A ring of 15 squares around 1/3 of a flux quantum

· · · A · ·
· · · B C D
· E F G H ·
I J ○ ○ K ·
· L M N O ·

A flux f = 1/3 threads the hole ○, and the lettered unit squares are field-free, with Neumann walls. Bound the lowest eigenvalue λ₁ of the continuum magnetic Laplacian.

Bounds, including those on the difference between two levels, are rounded outwards (lower ones down, upper ones up). Gaps and that difference come from the printed bounds.

For an upper bound, let ψ have constant modulus, and let its phase change only across the strips from the hole to the outside: F, K, M and N of length 1; IJ of length 2; ABG of length 3. They add like resistors, to Σ1/length = 29/6, so λ₁ ≤ (2π/3)²/(15×29/6) ≤ 0.0606.

From below, split ψ into its means on the squares and a remainder, which costs at least π². That gives 1/λ₁ ≤ 1/a + 1/π², where a is the lowest level of the squares' graph Laplacian, with the phase 2π/3 on LM. Less 0.0282, that matrix has these Gaussian pivots:

square | neighbours | diagonal | pivot
A | B | 0.9718 | 0.972
B | A C G | 2.9718 | 1.943
C | B D H | 2.9718 | 2.457
D | C | 0.9718 | 0.565
E | F J | 1.9718 | 1.972
F | E G | 1.9718 | 1.465
G | B F H | 2.9718 | 1.589
H | C G K | 2.9718 | 1.107
I | J | 0.9718 | 0.972
J | E I L | 2.9718 | 1.105
K | H O | 1.9718 | 1.003
L | J M | 1.9718 | 1.008
M | L N | 1.9718 | 0.980
N | M O | 1.9718 | 0.951
O | K N | 1.9718 | 0.0016

All 15 are positive, so a > 0.0282 and λ₁ ≥ 0.0281. On Crouzeix–Raviart triangles of diameter h:

h | edges | Liu's bound | linear Ritz | gap/Ritz | time
1 | 104 | 0.0313 | 0.0399 | 22% | 10 ms
1/2 | 388 | 0.0335 | 0.0370 | 9.5% | 20 ms
1/4 | 1496 | 0.0344 | 0.0358 | 3.9% | 40 ms
1/8 | 5872 | 0.03482 | 0.03537 | 1.6% | 0.2 s

Given Liu's bound on a higher level, Lehmann–Goerisch with quartic elements encloses two.

f | graph bound | given | λ₁ | λ₂ | strips' bound
1/10 | 0.00267 | λ₃ ≥ 0.429 | 0.003335 to 0.003336 | 0.2120 to 0.2121 | 2π²/3625 ≤ 0.00545
1/5 | 0.0105 | λ₃ ≥ 0.444 | 0.01316 to 0.01317 | 0.1874 to 0.1875 | 8π²/3625 ≤ 0.0218
3/10 | 0.0231 | λ₃ ≥ 0.459 | 0.02884 to 0.02885 | 0.1563 to 0.1564 | 18π²/3625 ≤ 0.0491
1/3 | 0.0281 | λ₃ ≥ 0.463 | 0.03509 to 0.03510 | 0.1457 to 0.1458 | 8π²/1305 ≤ 0.0606
2/5 | 0.0387 | λ₃ ≥ 0.47 | 0.04822 to 0.04823 | 0.1258 to 0.1259 | 32π²/3625 ≤ 0.0872
9/20 | 0.0456 | λ₃ ≥ 0.473 | 0.05692 to 0.05693 | 0.1142 to 0.1143 | 81π²/7250 ≤ 0.111
1/2 | 0.0488 | λ₃ ≥ 0.474 | 0.06081 to 0.06083 | 0.1093 to 0.1094 | 2π²/145 ≤ 0.137

At f = 1/2 they avoid crossing by 0.0484 to 0.0486, and the lower quartic state has these probabilities, in percent and uncertified:

   ·    ·    · 13.5    ·    ·
   ·    ·    · 12.0 12.3 13.3
   ·  5.0  7.5  9.8  9.9    ·
 2.9  2.7    ○    ○  6.0    ·
   ·  0.9  0.1  1.0  3.1    ·